Lower bounds from smaller clusters, for a biexciton with hole masses 20 and 1 and electron masses 20 and 1 in a plane

Four point charges move in a continuous plane, with H = Σ pᵢ²/2mᵢ + Σᵢ<ⱼ qᵢqⱼ/rᵢⱼ and ħ = 1. Particles 1 to 4 have charges +1, −1, +1, −1 and masses 20, 20, 1, 1. E is the bottom of the spectrum, at zero total momentum. Labels such as 12 name groups of particles. Bound E by splitting H.

Bounds are rounded outwards (lower ones down, upper ones up). Gaps, and percentages of them, come from the printed numbers.

If H is split into pieces, E is at least the sum of their ground energies. An attraction −g/r with kinetic energy νk²/2, where the momentum k is conjugate to the separation, has the ground energy −2g²/ν. An isolated pair has ν = 1/mᵢ + 1/mⱼ:
attracting pairs | g | ν | energy alone
12 | 1 | 0.1 | −20
14, 23 | 1 | 1.05 | −40/21
34 | 1 | 2 | −1

Drop the repulsions (13, 24) and divide each particle's kinetic energy equally among its attractions. Rounded down, the pairs get ν₁₂ = 0.05; ν₁₄ = ν₂₃ = 0.525; ν₃₄ = 1, so E ≥ −2[1/0.05 + 2 × 1/0.525 + 1/1] ≥ −49.620. Better, particle 1 gives all to 12; 2 gives all to 12; 3 gives 0.67 to 23 and 0.33 to 34; 4 gives 0.67 to 14 and 0.33 to 34. Then ν₁₂ = 0.1; ν₁₄ = ν₂₃ = 0.67; ν₃₄ = 0.66, and E ≥ −2[1/0.1 + 2 × 1/0.67 + 1/0.66] ≥ −29.001.

At zero total momentum p₁ can be eliminated, and any combination Σcₙpₙ with cⱼ − cᵢ = 1 (and c₁ = 0) is conjugate to the separation of i and j. A semidefinite program picks
k₁₂ = p₂ + 0.544p₃ + 0.456p₄, ν₁₂ = 0.0998
k₁₄ = 0.008p₂ + 0.181p₃ + p₄, ν₁₄ = 0.762
k₂₃ = −0.008p₂ + 0.992p₃ + 0.173p₄, ν₂₃ = 0.762
k₃₄ = −0.001p₂ − 0.5p₃ + 0.5p₄, ν₃₄ = 0.975
To three decimals, Σνk² is 0.1p₂² + 1.048p₃² + 1.049p₄² + 0.1p₂·p₃ + 0.1p₂·p₄ + 0.099p₃·p₄, and twice the kinetic energy is 0.1p₂² + 1.05p₃² + 1.05p₄² + 0.1p₂·p₃ + 0.1p₂·p₄ + 0.1p₃·p₄. Unrounded, the latter minus the former is positive semidefinite. So E ≥ −2[1/0.0998 + 2 × 1/0.762 + 1/0.975] ≥ −27.341.

A triple can also keep part of a repulsion. Each takes a positive part of the kinetic form, which fixes its three ν (rounded here, with their shares of the isolated values; the rest of each is spent in triples that lack that pair). Its energy is at least inf (hφ)/φ for its Hamiltonian h and any φ > 0 (Barta). Here log φ is a polynomial of 255 terms in compactified distances, and Bernstein expansions verify the infimum. With optimized shares:
124 (and likewise 123): potential −0.5/r₁₂ − 0.93/r₁₄ + 0.92/r₂₄, with ν₁₂ = 0.05000 (50%), ν₁₄ = 0.23134 (22%), ν₂₄ = 0.24694 (24%). Its pair 12 alone would have −10.00, and the triple is above −10.0381.
234 (and likewise 134): potential −0.07/r₂₃ − 0.5/r₃₄ + 0.08/r₂₄, with ν₂₃ = 0.3518 (34%), ν₃₄ = 1.0000 (50%), ν₂₄ = 0.2199 (21%). Its pair 34 alone would have −0.5000, and the triple is above −0.5009.
So E ≥ −2 × 10.0381 − 2 × 0.5009 ≥ −21.078.

From above, the separately calculated fragments 12 + 34 give E ≤ −21.000, which 200 correlated Gaussians don't improve. Relative to that energy:
pieces | E ≥ | gap | seconds
pairs, equal shares | −49.620 | 136% | –
pairs, tuned shares | −29.001 | 38% | –
pairs, mixed momenta | −27.341 | 30% | 0.02
triples | −21.078 | 0.37% | 23
Thus −21.078 ≤ E ≤ −21.000, from the row for triples. Triples close 99% of the gap that pairs leave.

The rest is uncertified. The triples' own trial energies add up to −21.000, so all of their gap could come from bounding them, and not from the splitting. With the repulsions dropped, the best triples would give about −26.9. The last column is the loss, relative to |E|, of the best splitting without that triple and its copies.
triple | loss without it
124 (×2) | 14%
234 (×2) | under 0.5%